A particle in a polyiamond of 34 triangles

·· ▼A ▲B ▼C ▲D ▼E ▲F ▼G ··
·· ▲H ▼I ▲J ▼K ▲L ▼M ▲N ··
▲O ▼P ▲Q ▼R ▲S ▼T ▲U ▼V ··
▼W ▲X ▼Y ▲Z ▼a ▲b ▼c ▲d ▼e
·· ·· ·· ▼f ▲g ▼h ·· ·· ··

These equilateral triangles of side 1 are joined along their common edges. Bound the lowest eigenvalue λ₁ of the continuum −∇² with hard walls. Where is the particle?

Bounds are rounded outwards (lower ones down, upper ones up), and the tabulated levels μ are rounded down. Gaps come from the printed bounds.

The area is 17√3/2, so Faber–Krahn gives λ₁ ≥ 1.234. Along the three lattice directions, chord lengths ℓ are at most (5, 5, 5) in a; (5, 5, 4) in S, Z and b; (5, 4, 4) in B, I, J, L, R, T, Y and c. Each chord costs at least π²/ℓ², |∇ψ|² is 2/3 of the three squared derivatives' sum, and no triangle, listed or not, has a smaller Σ1/ℓ² than the first, so λ₁ ≥ (2π²/3)(1/25 + 1/25 + 1/25) ≥ 0.7895.

Crouzeix–Raviart functions are linear on each triangle and match only at edge midpoints. Their lowest level μ obeys μu = 16u − 4s, where s sums u over the other edges of an edge's two triangles. By Collatz–Wielandt, the largest s/u for any positive u on the 42 inner edges bounds μ from below:

edge | u | s | s/u ≤
AB | 19 | 27 + 43 = 70 | 3.685
BC | 27 | 19 + 43 + 34 = 96 | 3.556
BI | 43 | 19 + 27 + 41 + 71 = 158 | 3.675
CD | 34 | 27 + 33 + 63 = 123 | 3.618
DE | 33 | 34 + 63 + 24 = 121 | 3.667
DK | 63 | 34 + 33 + 84 + 81 = 232 | 3.683
EF | 24 | 33 + 17 + 38 = 88 | 3.667
FG | 17 | 24 + 38 = 62 | 3.648
FM | 38 | 24 + 17 + 65 + 34 = 140 | 3.685
HI | 41 | 43 + 35 + 71 = 149 | 3.635
HP | 35 | 41 + 29 + 59 = 129 | 3.686
IJ | 71 | 43 + 41 + 84 + 93 = 261 | 3.677
JK | 84 | 63 + 71 + 93 + 81 = 308 | 3.667
JR | 93 | 71 + 84 + 86 + 99 = 340 | 3.656
KL | 81 | 63 + 84 + 65 + 86 = 298 | 3.680
LM | 65 | 38 + 81 + 86 + 34 = 239 | 3.677
LT | 86 | 81 + 65 + 95 + 75 = 316 | 3.675
MN | 34 | 38 + 65 + 21 = 124 | 3.648
NV | 21 | 34 + 41 = 75 | 3.572
OP | 29 | 35 + 12 + 59 = 106 | 3.656
OW | 12 | 29 + 14 = 43 | 3.584
PQ | 59 | 35 + 29 + 86 + 65 = 215 | 3.645
QR | 86 | 93 + 59 + 65 + 99 = 316 | 3.675
QY | 65 | 59 + 86 + 37 + 57 = 239 | 3.677
RS | 99 | 93 + 86 + 95 + 90 = 364 | 3.677
ST | 95 | 86 + 99 + 90 + 75 = 350 | 3.685
Sa | 90 | 99 + 95 + 69 + 67 = 330 | 3.667
TU | 75 | 86 + 95 + 41 + 54 = 276 | 3.680
UV | 41 | 21 + 75 + 54 = 150 | 3.659
Uc | 54 | 75 + 41 + 51 + 31 = 198 | 3.667
WX | 14 | 12 + 37 = 49 | 3.500
XY | 37 | 65 + 14 + 57 = 136 | 3.676
YZ | 57 | 65 + 37 + 69 + 39 = 210 | 3.685
Za | 69 | 90 + 57 + 39 + 67 = 253 | 3.667
Zf | 39 | 57 + 69 + 15 = 141 | 3.616
ab | 67 | 90 + 69 + 51 + 36 = 246 | 3.672
bc | 51 | 54 + 67 + 36 + 31 = 188 | 3.687
bh | 36 | 67 + 51 + 14 = 132 | 3.667
cd | 31 | 54 + 51 + 9 = 114 | 3.678
de | 9 | 31 | 3.445
fg | 15 | 39 + 14 = 53 | 3.534
gh | 14 | 36 + 15 = 51 | 3.643

So μ ≥ 16 − 4×188/51 = 64/51, from bc. Liu's bound 1/λ₁ ≤ 1/μ + (0.1893h)² allows for what such functions miss on triangles of side h. With h = 1 it gives λ₁ ≥ 1.200. From above, take a continuous piecewise linear ψ with these values on the lattice with h = 1/2, where dots lie on the wall:

     ·   ·   ·   ·   ·   ·   ·   ·   ·
       ·   2   5   7   6   5   2   ·
         ·   8  12  13  11   7   ·
       ·   8  14  17  17  13   7   ·
     ·   7  14  19  20  17  12   5   ·
   ·   5  12  17  20  19  14   7   ·
 ·   3   8  13  17  17  15   9   ·   ·   ·
   ·   3   6  10  13  12   8   3   1   ·
     ·   ·   ·   6   8   6   ·   ·   ·
               ·   3   3   ·
                 ·   ·   ·

With Σψ² = 6486 and Σψψ′ = 17689 over neighbouring pairs, λ₁ ≤ 32(19458 − 17689)/(19458 + 17689) ≤ 1.524. On finer meshes, the same two methods give:

h | edges | μ | lower | upper | gap/upper | time
1/2 | 186 | 1.4009 | 1.383 | 1.514 | 8.7% | 30 ms
1/4 | 780 | 1.42958 | 1.425 | 1.468 | 2.9% | 40 ms
1/8 | 3192 | 1.4398 | 1.438 | 1.453 | 1.0% | 90 ms
1/16 | 12912 | 1.4435 | 1.4432 | 1.4483 | 0.35% | 1.0 s (also bounding λ₂ to λ₅)

Given λ₂ ≥ 3.43 from the last mesh, Lehmann–Goerisch with 2617 quartic functions narrows this to 1.445719 ≤ λ₁ ≤ 1.445736.

From the largest down, the probabilities in the best trial state, and in brackets those of the Crouzeix–Raviart eigenvector at h = 1 (both uncertified), are S 10.9% (10.6%), R 10.6% (10.0%), T 8.9% (8.8%), J 8.5% (8.0%), L 7.6% (7.2%), K 7.5% (6.8%), a 6.5% (6.7%), Q 6.1% (5.8%), U 3.6% (4.0%), Z 3.3% (3.6%), I 3.2% (3.2%), Y 3.2% (3.4%) and the other 22 together 20.1% (21.9%).